Rydberg blockade on an 18-site patch of the triangular lattice, at detuning Δ = 6

18 atoms sit on a triangular grid of spacing 1 (dots are empty):
 .   .   1   .   .
   .   2   3   4
 .   5   6   7   8
   9  10  11  12
13  14  15  16  17
   .   .   .  18
A radius of 1.3 blockades 37 pairs. No such pair may be doubly excited. In units of half the Rabi frequency, H = −Σ σˣᵢ − Δk on the allowed configurations, where k counts excited atoms and Δ = 6. Bound the lowest energy E₀.

Bounds, including those on Hψ/ψ, ⟨k⟩ and the cliques' levels, are rounded outwards (lower ones down, upper ones up) unless marked ≈. Widths come from the printed bounds.

Keeping the blockade only inside the cliques {1,2,3}, {4}, {5,6,10}, {7,8,12}, {9,13,14}, {11,15,16}, {17,18} enlarges the space, which can only lower the energy. Each clique is then a superatom whose drive grows as √size, with lowest level −(6 + √(36 + 4×3))/2 > −6.465, −(6 + √(36 + 4×2))/2 > −6.317 and −(6 + √(36 + 4×1))/2 > −6.163, so E₀ ≥ −5×6.465 − 6.317 − 6.163 = −44.805.

Off-diagonal elements are ≤ 0, so E₀ ≥ min Hψ/ψ for any ψ > 0 (Barta). The N(k) configurations with k excitations leave at most F(k) atoms free to be excited. Take ψ = 2.49ᵏ. Then Hψ/ψ (last column) is lowest for an excited set that leaves the most free:
k | N | such a set | its free atoms | F | −k/2.49 − 6k − 2.49F ≥
0 | 1 | {} | {1…18} | 18 | −44.82
1 | 18 | {1} | {4…18} | 15 | −43.76
2 | 116 | {1,4} | {5,6,9…18} | 12 | −42.69
3 | 336 | {1,4,13} | {5,6,10,11,12,15,16,17,18} | 9 | −41.62
4 | 448 | {1,4,12,18} | {5,6,9,10,13,14,15} | 7 | −43.04
5 | 255 | {1,4,6,12,18} | {9,13,14,15} | 4 | −41.97
6 | 51 | {1,4,6,12,15,18} | {9,13} | 2 | −43.39
7 | 3 | {1,4,5,12,13,15,18} | {} | 0 | −44.82
So this ψ gives E₀ ≥ −44.82. From above, ψ = 14ᵏ weights the rows by N×196ᵏ, mostly k = 6 (8.0%) and k = 7 (91.8%). The unrounded weights give ⟨k⟩ ≥ 6.916, so E₀ ≤ −(6 + 2/14)⟨k⟩ ≤ −42.48.

Now let ψ be any function of k. Barta gives E₀ ≥ −44.23 if every ratio r(k) = ψ(k+1)/ψ(k) has F(k)r(k) ≤ 44.23 − 6k − k/r(k−1). Rounding each down:
  r(0) = 44.23/18 → 2.457
  r(1) = (44.23 − 6 − 1/2.457)/15 → 2.521
  r(2) = (44.23 − 12 − 2/2.521)/12 → 2.619
  r(3) = (44.23 − 18 − 3/2.619)/9 → 2.787
  r(4) = (44.23 − 24 − 4/2.787)/7 → 2.684
  r(5) = (44.23 − 30 − 5/2.684)/4 → 3.091
  r(6) = (44.23 − 36 − 6/3.091)/2 → 3.144
and finally 44.23 − 42 − 7/3.144 ≈ 0.0035 ≥ 0. This is a tridiagonal eigenproblem with squared off-diagonals (k+1)F(k) = 18, 30, 36, 36, 35, 24, 14. Rayleigh's upper bound replaces F(k) by its mean (k+1)N(k+1)/N(k), giving 18, 2²×116/18 ≈ 25.8, 3²×336/116 ≈ 26.1, 4²×448/336 ≈ 21.3, 5²×255/448 ≈ 14.2, 6²×51/255 ≈ 7.20, 7²×3/51 ≈ 2.88.

Barta's and Rayleigh's bounds, each optimized separately, with parameters counted after symmetry and widths relative to the 1.3566 that driving provably gains below −42:
  ψ(k), from the two tridiagonal eigenvalues (7 parameters): [−44.2272, −42.4906], 128%
  a factor per excited atom (18 parameters, 0.1 s): [−43.5837, −43.3394], 18%
  × a function of k (24 parameters): [−43.4611, −43.3394], 9.0%
  × a factor per free atom (39 parameters, 0.6 s): [−43.3620, −43.3561], 0.43%
  × pair factors at distance 2 in the blockade graph (80 parameters, 3 s): [−43.3612, −43.3561], 0.38%
  eigenvector (all 1228 configurations): [−43.3567, −43.3566]

With 80 parameters, the ψ found by minimizing ⟨H⟩ has min Hψ/ψ ≈ −46.40, while Barta's best ψ has ⟨H⟩ ≈ −43.35581.

Eigenvectors also give E₀ ≥ −41.6619 at Δ = 5.75 and −45.0556 at 6.25. By concavity in Δ, the ground state's ⟨k⟩ lies between 4(43.3566 − 41.6619) = 6.7788 and 4(45.0556 − 43.3566) = 6.796. So a measurement finds one of the 3 maximum independent sets with probability ≥ ⟨k⟩ − 6 ≥ 0.7788 (numerically 0.81).